Zero-point energy of ¹¹B¹²⁷I from local energies

The ¹Σ⁺ state of ¹¹B¹²⁷I, not rotating, is modelled in cm⁻¹ on the whole line by

H = −3.262 d²/dx² + V, V = 25600y² + 200y³ + 3100y⁴, y = 1 − e⁻ˣ < 1.

Here x = 1.4(r − 2.141) for a bond length r in Å, and the reduced mass 10.13 u gives the kinetic coefficient K = 3.262. V was fitted to CCSD(T)/def2-TZVPP energies from 1.88 to 2.58 Å (rms error 4 cm⁻¹ about its unrounded minimum) and made to keep a single well outside that range; the rounded numbers define H.

Enclose the lowest eigenvalue E₀, and test the spectroscopic formulas for ¹¹B¹²⁷I against it. All claims are about this model, not about experiment.

Bounds, including any figure marked "at least", are rounded outwards (lower ones down, upper ones up). Slacks and percentages come from the printed numbers.

Expanding, V = 25600(x² − 0.9922x³ + 0.6927x⁴ + …). Perturbation theory then gives levels Y₀₀ + ωₑ(v + ½) − ωₑxₑ(v + ½)², with ωₑ = 2√(3.262·25600) = 577.95225, ωₑxₑ = 2.63164 and Dunham's constant Y₀₀ = 0.14490.

A Morse curve D(y − η)² has levels (2v + 1)√(KD)(1 − η) − K(v + ½)². With D = 25633 and η = −2.3×10⁻⁵, V minus that curve is about −1.356×10⁻⁵ − 1.179y − 33y² + 200y³ + 3100y⁴, which is at least −0.107 (lowest at y = 0.062). So

E₀ ≥ √(3.262·25633)·1.000023 − 3.262/4 − 0.107 ≥ 288.24.

For A = d/dx + W(y), H = K A†A + U with U = V − KW² + K(1 − y)dW/dy, so E₀ ≥ min U. A linear W repeats the Morse comparison. A term wy² in W would cancel the 200y³ at w ≈ 0.346, and keeps U bounded below for |w| < √(3100/3.262) = 30.8. Take

W = −0.4961 + 88.65y + 0.35y²,
U ≈ 288.373 + 0.02782y − 36.63y² − 2.423y³ + 3100y⁴.

U has minima 288.264 at y = −0.077 and 288.266 at y = 0.077, so E₀ ≥ 288.26. That removes 9.0% of the Morse bound's slack. It is still 0.20 under the best upper bound below, 288.4613389. In an uncertified grid solution the discarded K⟨A†A⟩ accounts for 0.00036 cm⁻¹, and the rest is the mean of U above the bound.

From above, take φ = exp(−88.3x − 88.8e⁻ˣ). Integrating by parts, 177.6⟨yⁿ⁺¹⟩ = (1 − n)⟨yⁿ⟩ + n⟨yⁿ⁻¹⟩, so ⟨y⟩ = 0.005631, ⟨y²⟩ = 0.00563063063, ⟨y³⟩ = 3.170×10⁻⁵ and ⟨y⁴⟩ = 9.47550×10⁻⁵. The kinetic energy is 3.262·88.3/2, and

E₀ ≤ ⟨H⟩ ≈ 144.017300 + 144.144144 + 0.006341 + 0.293740, at most 288.46153.

The local energy Hφ/φ ≈ 288.85 − 122.3y² + 200y³ + 3100y⁴ has variance σ² = 0.30061. Also V ≥ 25700y² − 2, which puts E₁ above 859.2. Temple's inequality, E₀ ≥ ⟨H⟩ − σ²/(E₁ − ⟨H⟩), then lowers ⟨H⟩ by 0.30061/(859.2 − 288.46153) ≈ 0.000527, to E₀ ≥ 288.46099.

Now multiply φ by a polynomial F(y). Any positive ψ gives Barta's bound E₀ ≥ min Hψ/ψ, which is the factorization with W = −ψ′/ψ; a linear program chooses F for it. Temple's bound uses the F of lowest energy (Ritz's). Each slack is the distance below 288.4613389, relative to the anharmonic shift |E₀ − ωₑ/2| = 0.515.

degree ≤ | Barta | slack | Temple | slack | Ritz (upper) | time
0 | 286.91 | 301% | 288.46099 | 0.068% | 288.46153 | 200 ms
2 | 288.26 | 39% | 288.46102 | 0.062% | 288.46145 | 400 ms
4 | barely better | – | 288.4613295 | 0.0018% | 288.4613412 | 400 ms
6 | 288.4528 | 1.7% | 288.4613388 | 1.9×10⁻⁵% | 288.4613390 | 600 ms
8 | 288.46101 | 0.064% | 288.4613388 | 1.9×10⁻⁵% | 288.4613389 | 1.2 s

Barta's certificate for degree ≤ 6 is F = 1 − 0.00318y + 0.06081y² − 0.0566y³ − 1.389y⁴ − 0.89y⁵ + 1.28y⁶. Its local energy dips to 288.45315 at y = −0.151, 288.45296 at y = −0.014 and 288.45283 at y = 0.111, while φ has an rms width of 0.075 in y. Sturm's theorem shows that neither F nor (H − 288.4528)(Fφ)/φ has a root with y ≤ 1.

Barta's bound passes Temple's for φ alone at degree 8. For ¹¹B¹²⁷I the best enclosure is 288.4613388 ≤ E₀ ≤ 288.4613389 cm⁻¹. Hence ωₑ/2 = 288.976 is too high by at least 0.51, ωₑ/2 − ωₑxₑ/4 = 288.318 is too low by at least 0.14 and ωₑ/2 − ωₑxₑ/4 + Y₀₀ = 288.46312 is too high by at least 0.0017.

Gaps and ratios use the printed bounds unless stated. Intermediate decimals and uncertified values are each rounded from full precision, but the tested formulas use the printed constants. The final lower bound is the table's at degree 6, and the worked certificates are lower rungs.